The order of the low levels of Li₂H₂⁶⁺ (triangle with a long tail, R = 1.25 bohr)

Two electrons move in the continuum around fixed nuclei: H(1), H(2) and Li(1) form an equilateral triangle of side R, and Li(2) is a distance 2R beyond Li(1), on the line from the triangle's centre, where R = 1.25. In atomic units Ĥ = h₁ + h₂ + 1/r₁₂, with h = −∇²/2 − 1/r_H(1) − 1/r_H(2) − 3/r_Li(1) − 3/r_Li(2). Energies omit the nuclear repulsion, 1/1.25 + 2·3/1.25 + 9/2.5 + 2·3/3.637 ≈ 10.850. The point group is C2v, with H(1) at (0, 0.63, −1.75), H(2) at (0, −0.63, −1.75), Li(1) at (0, 0, −0.67) and Li(2) at (0, 0, 1.83). Levels are numbered 1¹A₁, 2¹A₁, … in each sector. How much of their order can be proved?

Bounds are rounded outwards (lower ones down, upper ones up). Gaps come from the printed numbers.

The states of h below −1.9 are counted by the eigenvalues above 1 of its Birman–Schwinger kernel. Expanding that in 1540 Sturmians, with a bound on the rest, shows that eigenvalue number 19 is at most 0.969, so there are only 18: 9×a₁ + 4×b₂ + 4×b₁ + a₂. Gaussian orbitals |i⟩ approximate those, and 4×a₁ + 3×b₂ + 2×b₁ more allow for correlation. Bounds on their residuals prove h ≥ Σ eᵢ|i⟩⟨i| − 1.9(1 − P), where P projects on all 27. These are the main ones used below, with their radius about the centre of charge, their mean inverse distance from each kind of centre (which shows where they sit) and their e:

orbital | √⟨r²⟩ | ⟨1/r_H(1)⟩ | ⟨1/r_Li(1)⟩ | ⟨1/r_Li(2)⟩ | e
1a₁ | 0.912 | 0.82 | 2.99 | 0.40 | −7.316
2a₁ | 1.89 | 0.28 | 0.41 | 2.98 | −6.264
3a₁ | 1.79 | 1.17 | 1.00 | 0.35 | −4.144
1b₂ | 1.65 | 0.86 | 0.92 | 0.35 | −3.651
4a₁ | 1.5 | 0.51 | 0.93 | 0.68 | −3.512

Without repulsion a configuration has its bare energy, the sum of its e. A state with an electron outside P is only known to lie above −7.316 − 1.9 = −9.216, a ceiling on every bound from these orbitals. Bazley's projection restores part of the repulsion: by Cauchy–Schwarz, 1/r₁₂ is at least the operator that is (Q r₁₂ Q)⁻¹ on a set Q of configurations and 0 elsewhere, so that replacement lowers every level. Here Q holds all 729 products, and the true Ĥ in the same space gives upper bounds (33 s). Each gap is relative to the level's distance below the one-electron ion at −7.314.

level | leading configuration (uncertified) | its bare energy | lower | upper | gap
1¹A₁ | 1a₁ 2a₁ 97% | −7.316 − 6.264 = −13.580 | −13.191 | −13.180 | 0.19%
1³A₁ | 1a₁ 2a₁ over 99% | −7.316 − 6.264 = −13.580 | −13.181 | −13.175 | 0.10%
2¹A₁ | (1a₁)² 94% | −7.316 − 7.316 = −14.632 | −13.049 | −12.894 | 2.8%
3¹A₁ | (2a₁)² 95% | −6.264 − 6.264 = −12.528 | −10.980 | −10.810 | 4.9%
2³A₁ | 1a₁ 3a₁ 98% | −7.316 − 4.144 = −11.460 | −10.705 | −10.671 | 1.0%
4¹A₁ | 1a₁ 3a₁ 94% | −7.316 − 4.144 = −11.460 | −10.581 | −10.496 | 2.7%
1³B₂ | 1a₁ 1b₂ 97% | −7.316 − 3.651 = −10.967 | −10.219 | −10.195 | 0.83%
3³A₁ | 1a₁ 4a₁ 98% | −7.316 − 3.512 = −10.828 | −10.197 | −10.178 | 0.66%
1¹B₂ | 1a₁ 1b₂ 92% | −7.316 − 3.651 = −10.967 | −10.138 | −10.089 | 1.8%
5¹A₁ | 2a₁ 3a₁ 89% | −6.264 − 4.144 = −10.408 | −10.098 | −10.072 | 0.94%
4³A₁ | 2a₁ 3a₁ 98% | −6.264 − 4.144 = −10.408 | −10.083 | −10.077 | 0.22%

The same calculation puts every other level at −10.070 or above, so exactly 6·1 + 5·3 = 21 states lie lower, counting each level's spin and spatial degeneracy. The proved order is {1¹A₁, 1³A₁} < 2¹A₁ < 3¹A₁ < 2³A₁ < 4¹A₁ < {1³B₂, 3³A₁} < {1¹B₂, 5¹A₁, 4³A₁}, with chains of overlapping enclosures in braces. Within braces, 1¹B₂ lies below 4³A₁. Repulsion puts 1³A₁ below 2¹A₁, although 1a₁ 2a₁ starts 1.052 above (1a₁)².

Separate Temple–Lehmann bounds with correlated Gaussians, listed only where they beat Bazley's and at least halve the gap, narrow 1¹A₁ to [−13.181227, −13.181132], 1³A₁ to [−13.1758770, −13.1758651], 2¹A₁ to [−12.90742, −12.90729], 2³A₁ to [−10.6794, −10.6757], 1³B₂ to [−10.20017, −10.19874] and 3³A₁ to [−10.1878, −10.1819]. That sharpens the order to 1¹A₁ < 1³A₁ < 2¹A₁ < 3¹A₁ < 2³A₁ < 4¹A₁ < 1³B₂ < 3³A₁ < {1¹B₂, 5¹A₁, 4³A₁}. Within braces, 1¹B₂ lies below 4³A₁.

Where one configuration makes up at least half of both a triplet and a singlet of the same symmetry, the best of these enclosures test Hund's rule. The means are those of the pure configuration in each spin:

configuration | levels | ⟨r₁₂⟩ | ⟨1/r₁₂⟩ | singlet − triplet | lower level
1a₁ 2a₁ | 1³A₁, 1¹A₁ | 2.59, 2.58 | 0.402, 0.405 | [−0.0053619, −0.0052550] | singlet
1a₁ 3a₁ | 2³A₁, 4¹A₁ | 1.43, 1.28 | 0.811, 1.03 | [0.0947, 0.1834] | triplet
1a₁ 1b₂ | 1³B₂, 1¹B₂ | 1.46, 1.33 | 0.807, 0.969 | [0.06074, 0.11117] | triplet
2a₁ 3a₁ | 4³A₁, 5¹A₁ | 3.29, 3.27 | 0.342, 0.355 | [−0.021, 0.011] | undecided